Bounds on the spin states of an octahedral d⁴ complex

The cluster has seven orbitals and eight electrons, with model parameters in eV:
- ion A: orbitals xz, yz, xy, z² and x²−y² at ε = −3, with z² and x²−y² raised by 1; U = 3, J = 0.5
- ligand L: orbitals z² and x²−y² at ε = 0; no interaction
Each atom has Σ εᵢnᵢ + U Σ nᵢ↑nᵢ↓, plus Kanamori's (U − 5J/2)nᵢnⱼ − 2J Sᵢ·Sⱼ + J(c†ᵢ↑c†ᵢ↓cⱼ↓cⱼ↑ + h.c.) for each pair of its orbitals. The hopping −t Σσ (c†ᵢσ cⱼσ + h.c.) has t = 2.55 for A(z²)–L(z²) and A(x²−y²)–L(x²−y²). Ligand orbitals are named after the d orbitals whose symmetry they share.

E(S) is this finite model's lowest energy with total spin S, measured from −2 eV, the rounded minimum without hopping. Which spin is lowest, and how much of the Hilbert space does a proof need?

Bounds are rounded outwards (lower ones down, upper ones up, after a tiny safety margin that can shift even round values). Differences and percentages come from the printed numbers.

Write n(s) for an atom with n electrons and spin s. The atomic multiplets used below are
- A: 4(2) at −2; 4(1) at −0.686 and 1; 4(0) at 0.314 and 2; 5(5/2) at 2; 5(3/2) at 3.882, 4.5 and 5.5; 5(1/2) at 5.382; 6(2) at 10 and 11; 6(1) at 12
- L: 0 for any filling

Sort the states of spin S into classes by the multiplet on each atom. If a state's parts have lengths xₖ, then ⟨H⟩ ≥ Σ fₖxₖ² − 2Σ τₖₗxₖxₗ, where fₖ is class k's atomic energy and τₖₗ, for l < k, is the norm of the hopping between two classes. So this comparison matrix's lowest eigenvalue bounds E(S) from below. H also conserves the parity of the electron count in each of {A(z²), L(z²)}, {A(x²−y²), L(x²−y²)}, A(xz), A(yz) and A(xy), so each parity sector can have its own matrix, and E(S) is at least the least of their bounds. Numerically a lowest state lies in (even, even, even, even, even) for S = 0, (even, even, odd, odd, even) for S = 1 and (odd, even, odd, odd, odd) for S = 2. There the matrix has 27 classes for S = 0, 16 classes for S = 1 and eight classes for S = 2, of which the table lists the main ones.

class | A L | f | τ to earlier rows, S = 0 | τ to earlier rows, S = 1 | τ to earlier rows, S = 2 | x² at the bound, S = 2 | true weight
1 | 4(2) 4(0) | 0 | no such state | no such state | – | 0.621 | 0.665
2 | 4(1) 4(0) | 1.314 | no such state | – | no such state | – | –
3 | 4(0) 4(0) | 2.314 | – | no such state | no such state | – | –
4 | 4(1) 4(0) | 3 | no such state | – | no such state | – | –
5 | 4(0) 4(0) | 4 | – | no such state | no such state | – | –
6 | 5(5/2) 3(1/2) | 4 | no such state | no such state | 2.79 to 1 | 0.174 | 0.175
7 | 5(3/2) 3(1/2) | 5.882 | no such state | 4.09 to 2, 0.677 to 4 | no such state | – | –
8 | 5(3/2) 3(1/2) | 6.5 | no such state | no such state | 2.91 to 1 | 0.114 | 0.097
9 | 5(1/2) 3(1/2) | 7.382 | 5.01 to 3, 0.829 to 5 | 2.89 to 2, 0.478 to 4 | no such state | – | –
10 | 5(3/2) 3(1/2) | 7.5 | no such state | no such state | 1.80 to 1 | 0.039 | 0.030
11 | 6(2) 2(1) | 12 | no such state | 3.92 to 7 | no such state | – | –
12 | 6(2) 2(0) | 13 | no such state | no such state | 3.42 to 6, 2.55 to 8, 2.21 to 10 | 0.031 | 0.019
13 | 6(1) 2(0) | 14 | no such state | 2.87 to 7, 2.48 to 9 | no such state | – | –
14 | 6(1) 2(1) | 14 | 4.30 to 9 | 1.43 to 7, 3.51 to 9 | no such state | – | –
the rest | … | … | … | … | … | 0.021 | 0.014

With their entries unrounded, the whole matrices' lowest eigenvalues are at least −1.814, −3.002 and −3.177. Next, keep all states below a cut in f. Alone they give an upper bound. Keeping their coupling to the rest, whose own block is replaced by floors from its comparison matrix, gives a lower bound. For S = 2 the cuts keep 2, 5, 19, 55 and 111 of 140 states. The last row is a verified diagonalization, and the others took 2.5 s in all.

method | E(0) | E(1) | E(2)
classes by charge alone | ≥ −2.081 | ≥ −3.026 | ≥ −3.442
classes by multiplet | ≥ −2.043 | ≥ −3.529 | ≥ −3.191
classes by multiplet and parity | ≥ −1.814 | ≥ −3.002 | ≥ −3.177
cut at 1 eV | ≥ −1.814 | ≥ −3.002 | [−3.177, 0.001]
cut at 3 eV | [−1.814, 2.314] | [−3.002, 1.314] | [−3.177, 0.001]
cut at 6 eV | [−1.814, 2.314] | [−3.002, −1.094] | [−3.177, −1.435]
cut at 10 eV | [−1.814, −0.792] | [−2.859, −1.808] | [−3.008, −2.473]
cut at 16 eV | [−1.705, −1.556] | [−2.726, −2.583] | [−2.927, −2.904]
all states | [−1.6509, −1.6508] | [−2.6798, −2.6797] | [−2.9265, −2.9264]

For S = 2 the multiplet bound in the sector shown misses the last row's upper end by 0.2506 eV, or 8.6% of |E(2)|, which measures the gain from hopping. Making the true state's couplings between classes all negative changes nothing, so the slack comes from its parts not attaining the norms and floors. Finer classes needn't help: for S = 1, splitting the charge classes by multiplet lowers the bound. The ground state is a quintet, as the same diagonalization puts the spins not shown at or above 3.32 eV, and the triplet is 246.6 to 246.8 meV higher. Given its upper bound, the rows down to the cut at 10 eV already exclude the other spins shown.

With every hopping scaled, the bound by multiplet and parity and a numerical eigenvector give these brackets.

factor | E(0) | E(1) | E(2) | width/|E(2)|
0.25 | [2.0081, 2.0101] | [1.0016, 1.0051] | [−0.2275, −0.2252] | 1.0%
0.5 | [1.139, 1.163] | [0.105, 0.148] | [−0.881, −0.851] | 3.5%
1.5 | [−5.682, −5.323] | [−7.115, −6.355] | [−6.320, −5.644] | 12%
2 | [−9.999, −9.456] | [−11.723, −10.487] | [−9.916, −8.719] | 14%